Free energy of the Ising model with four-spin terms on the square lattice with two types of bond

The infinite square lattice has a site at each integer (x,y). Sites that differ by (1,0) share a bond of type 1, and those that differ by (0,1) share a bond of type 2. Each site has a spin + or −, and δᵢⱼ is 1 for equal spins and 0 otherwise. Likewise tᵢⱼₖₗ = 1 marks four spins whose product is +. The Boltzmann weight has a factor 4^δᵢⱼ for each bond of type 1, 3^δᵢⱼ for each bond of type 2 and (1/3)^(tᵢⱼₖₗ) for each set of four sites that form a ring of bonds. Bound κ = lim Z^(1/N), where Z sums these weights on a rectangle of N sites with free boundaries. The free energy per site is −kT ln κ.

Bounds are rounded outwards (lower ones down, upper ones up). Gaps and percentages come from the printed numbers.

Let λₙ and μₙ be the growth factors of Z per row on an open strip and on a cylinder, with rows of n sites along y. Building Z column by column instead uses a matrix S that is symmetric, because the weights are mirror symmetric. Rayleigh's principle for S, with half of a strip as trial vector, gives κ^(n−m) ≥ λₙ/λₘ for odd m < n, and tr Sⁿ gives κⁿ ≤ μₙ for even n (Calkin–Wilf).

Each growth factor is the top eigenvalue of a transfer matrix T. Rows equivalent under spatial symmetry or exchanging + with − form one class. Entry (i, j) sums the weights of all rows of class j that can follow one of class i.

Strip of 1, on + alone: λ₁ = 5.
Strip of 2, on ++, +−: 3T = [51 24; 72 17], so λ₂ = (34 + √2017)/3 ≈ 26.304.
Cylinder of 2, joined both ways round, on ++, +−: 9T = [153 72; 648 17], so μ₂ = (85 + 4√3205)/9 ≈ 34.606.
Strip of 3, on +++, ++−, +−+: 9T = [585 360 180; 540 735 60; 1620 360 65] maps (35, 40, 58) to (45315, 51780, 74870), so 74870/58 ≤ 9λ₃ ≤ 45315/35. Numerically, λ₃ ≈ 143.79.
Cylinder of 3, on +++, ++−: 9T = [585 540; 1620 425], so μ₃ = (505 + 20√2203)/9 ≈ 160.41.
Strip of 4, on ++++, +++−, ++−+, ++−−, +−+−, +−−+: 27T = [6939 3672 3672 864 864 864; 5508 4905 2880 5508 612 612; 16524 8640 1635 1836 204 1836; 2592 11016 1224 2313 288 2592; 23328 11016 1224 2592 257 288; 7776 3672 3672 7776 96 771] maps (21, 24, 34, 24, 42, 28) to (439911, 506340, 713994, 500616, 876954, 588516), so 500616/24 ≤ 27λ₄ ≤ 506340/24. Numerically, λ₄ ≈ 777.30.
Cylinder of 4, on ++++, +++−, ++−−, +−+−: 81T = [20817 22032 5184 2592; 49572 30825 11016 612; 23328 22032 25641 288; 209952 22032 5184 257] maps (10, 16, 13, 35) to (718794, 1153548, 929205, 2528419), so 929205/13 ≤ 81μ₄ ≤ 2528419/35. Numerically, μ₄ ≈ 888.11.

Each eigenvalue lies between a Rayleigh quotient and the largest ratio (Tv)ᵢ/vᵢ of a positive vector (Collatz–Wielandt), and what follows uses those enclosures unrounded, or the exact values. The table skips some odd n, takes the best m, and gives the least gap so far in ln κ over the estimated entropy, Δ ≈ 0.520 per site.
n | m | κ ≥ | κ ≤ | gap/Δ | time
2 | 1 | 5.2607 | 5.8827 | 21% | <0.01 s
3 | 1 | 5.3626 | – | 18% | <0.01 s
4 | 3 | 5.4058 | 5.4591 | 1.9% | <0.01 s
5 | 3 | 5.4146 | – | 1.6% | <0.01 s
6 | 5 | 5.4184 | 5.4253 | 0.24% | <0.01 s
8 | 7 | 5.4194 | 5.4207 | 0.046% | <0.01 s
10 | 9 | 5.41953 | 5.41983 | 0.011% | 0.01 s
12 | 11 | 5.419541 | 5.419617 | 0.0027% | 0.04 s
14 | 13 | 5.419541 | 5.419563 | 0.00078% | 0.2 s
16 | 15 | 5.4195419 | 5.4195481 | 0.00022% | 0.9 s

Parity matters here: λ₃/λ₂ = 5.466 exceeds κ. In ln κ, the row n = 4 lies 0.49% of Δ below the best lower bound and 1.4% above the best upper one, whereas the naive λ₄^(1/4) = 5.280 lies 5.0% below the lower. Strips and cylinders with rows along x give 5.41953 ≤ κ ≤ 5.42002 up to n = 10.

Altogether 1.6900112 ≤ ln κ ≤ 1.6900125. Averaging each interaction independently, like Pauling, gives κ ≈ 2 × 2 × 5/2 × 2/3 = 6.6667, whose logarithm lies 40% of Δ above the upper bound.